Building a superpotential for a Coulomb-plus-square-root potential for strangeonium, one function at a time

In the continuum in three dimensions, H = −2∇² + V(r), in GeV and GeV⁻¹, for two quarks of mass 0.5, with V(r) = −0.2/r + 0.7√r. Bound the lowest level E with ℓ = 0 and with ℓ = 1 by factorizing H. Errors are relative to the kinetic energy.

Bounds are rounded outwards (lower ones down, upper ones up). Errors come from the printed numbers, unless stated otherwise.

For ℓ = 0 and any φ(r), let A = d/dr − 1/r + φ. On reduced radial functions H = 2A†A + L, where L = V + 2(φ′ + 2φ/r − φ²), so E ≥ inf L (Barta), as A†A ≥ 0. If the solution of Au = 0 has a finite norm and energy, it gives the upper bound ⟨L⟩. Maximizing inf L is a convex problem. Of 28 candidate terms, each step adds the one that does best and can be rounded and proved in interval arithmetic, with near ties going to the shorter formula. A few of the others, picked by rank, are compared with it, using unrounded and uncertified optima. The tables give each step's bounds, L at a few radii, and the time to round and prove the lower bound. Errors are measured from the middle of the node count's interval.

1. Alone, a constant leaves an error of 45%. Using 1/(10 + r) instead would make it 1.4 times as large, and using e^(−0.1r) instead would make it 1.5 times as large. With φ = 0.4, L = 1.4/r − 0.32 + 0.7√r ≥ 1.346, tightest at r ≈ 2.5. Here u = r exp(−0.4r).
2. Adding e^(−0.2r) removes 96% of the error. That gain would be 99% as large with 1/(5 + r), 94% with r e^(−0.01r²) and under 1% with 1/r. With φ = 0.76 − 0.656e^(−0.2r), L = 2.84/r − 1.1552 + 0.7√r − 2.624e^(−0.2r)/r + 2.25664e^(−0.2r) − 0.860672e^(−0.4r) ≥ 1.4986, tightest at r ≈ 1.5 and 4.9. Here u = r exp(−0.76r − 3.28e^(−0.2r)).
3. Adding r/√(1 + r²) removes 53% of the error. That gain would be 92% as large with r/(100 + r²), 45% with r e^(−0.5r) and under 1% with 1/r. With φ = 0.694 − 0.636e^(−0.2r) + 0.0543r/√(1 + r²), L = 2.576/r − 0.963272 + 0.7√r − 2.544e^(−0.2r)/r + 2.019936e^(−0.2r) + 0.3258/√(1 + r²) − 0.1507368r/√(1 + r²) − 0.808992e^(−0.4r) + 0.1381392r e^(−0.2r)/√(1 + r²) − 0.00589698r²/(1 + r²) − 0.1086r²/(1 + r²)^(3/2) ≥ 1.5018, tightest at r ≈ 0.33, 1.5 and 4.2.
4. Adding r e^(−0.01r²) removes 50% of the error. That gain would be 94% as large with r e^(−0.1r). With φ = 0.9 − 0.839e^(−0.2r) + 0.038r/√(1 + r²) − 0.02856r e^(−0.01r²), φ′ = 0.1678e^(−0.2r) + 0.038/(1 + r²)^(3/2) + 0.0005712(r² − 50)e^(−0.01r²) and L ≥ 1.5032, tightest at r ≈ 1.1 and 3.6.
5. Adding r/√(25 + r²) removes 77% of the error. That gain would be 98% as large with r e^(−0.04r²). With φ = 0.995 − 0.9366e^(−0.2r) + 0.0412r/√(1 + r²) − 0.0223r e^(−0.01r²) − 0.11833r/√(25 + r²), φ′ = 0.18732e^(−0.2r) + 0.0412/(1 + r²)^(3/2) + 0.000446(r² − 50)e^(−0.01r²) − 2.95825/(25 + r²)^(3/2) and L ≥ 1.5043, tightest at r ≈ 1.8, 4.5 and 10.

A validated node count gives 1.504622912 < E < 1.504622913, with a kinetic energy near 0.349.
step | lower | error | upper | error | L(0.5) | L(1.7) | L(3.1) | L(4.9) | L(8) | time
1 | 1.346 | 45% | 1.541 | 10% | 2.975 | 1.416 | 1.364 | 1.515 | 1.835 | 9 ms
2 | 1.4986 | 1.7% | 1.504714 | 0.026% | 1.6084 | 1.4996 | 1.5029 | 1.4986 | 1.5340 | 40 ms
3 | 1.5018 | 0.81% | 1.50474 | 0.034% | 1.5045 | 1.5022 | 1.5030 | 1.5030 | 1.5487 | 0.1 s
4 | 1.5032 | 0.41% | 1.5046300 | 0.0020% | 1.5038 | 1.5038 | 1.5035 | 1.5052 | 1.5158 | 0.2 s
5 | 1.5043 | 0.093% | 1.50462302 | 0.000031% | 1.50556 | 1.50434 | 1.50455 | 1.50434 | 1.50524 | 0.3 s

Refitting without one term multiplies the final unrounded error by 28 (a constant), 26 (e^(−0.2r)), 9.5 (r/√(1 + r²)), 5.6 (r e^(−0.01r²)) and 4.2 (r/√(25 + r²)). At step 5 the dual optimum (uncertified), the lowest-energy distribution that these terms can't rule out, puts probabilities 0.014, 0.473, 0.499 and 0.014 at r ≈ 0.373, 1.85, 4.58 and 10.4. Its ⟨r⟩ ≈ 3.31 and ⟨V⟩ ≈ 1.15 compare with the true 3.31 and 1.16.

For ℓ = 1, L = V + 2(φ′ + 4φ/r − φ²).

1. Alone, a constant leaves an error of 26%. Using 1/(20 + r) instead would make it 1.3 times as large, and using e^(−0.05r) instead would make it 1.4 times as large. With φ = 0.44, L = 3.32/r − 0.3872 + 0.7√r ≥ 1.835, tightest at r ≈ 4.5. Here u = r² exp(−0.44r).
2. Adding 1/(10 + r) removes 99% of the error. That gain would be 98% as large with r e^(−0.05r). With φ = 1.2 − 11.315/(10 + r), L = 9.4/r − 2.88 + 0.7√r − 90.52/(r(10 + r)) + 54.312/(10 + r) − 233.42845/(10 + r)² ≥ 1.941, tightest at r ≈ 2.6 and 6.3. Here u = r² (10 + r)^(11.315) exp(−1.2r).
3. Adding r/(4 + r²) removes 44% of the error. That gain would be 97% as large with r e^(−0.01r²). With φ = 1.222 − 11.88/(10 + r) + 0.0897r/(4 + r²), L = 9.576/r − 2.986568 + 0.7√r − 95.04/(r(10 + r)) + 58.06944/(10 + r) + 0.897/(4 + r²) − 0.4384536r/(4 + r²) − 258.5088/(10 + r)² + 4.262544r/((10 + r)(4 + r²)) − 0.37489218r²/(4 + r²)² ≥ 1.94167, tightest at r ≈ 2.9 and 6.6.

A validated node count gives 1.94251178 < E < 1.94251179, with a kinetic energy near 0.415.
step | lower | error | upper | error | L(1) | L(3.3) | L(5) | L(7.2) | L(10) | time
1 | 1.835 | 26% | 1.971 | 6.9% | 3.633 | 1.890 | 1.842 | 1.952 | 2.158 | 10 ms
2 | 1.941 | 0.36% | 1.942529 | 0.0041% | 1.9992 | 1.9417 | 1.9417 | 1.9415 | 1.9530 | 40 ms
3 | 1.94167 | 0.20% | 1.9425199 | 0.0020% | 1.94625 | 1.94185 | 1.94223 | 1.94186 | 1.95012 | 0.1 s

At step 3 the dual optimum (uncertified), the lowest-energy distribution that these terms can't rule out, puts probabilities 0.002, 0.358 and 0.640 at r ≈ 0.558, 2.99 and 6.46. Its ⟨r⟩ ≈ 5.21 and ⟨V⟩ ≈ 1.53 compare with the true 5.22 and 1.53.

These factorizations alone put the excitation energy between 0.4370 and 0.4383.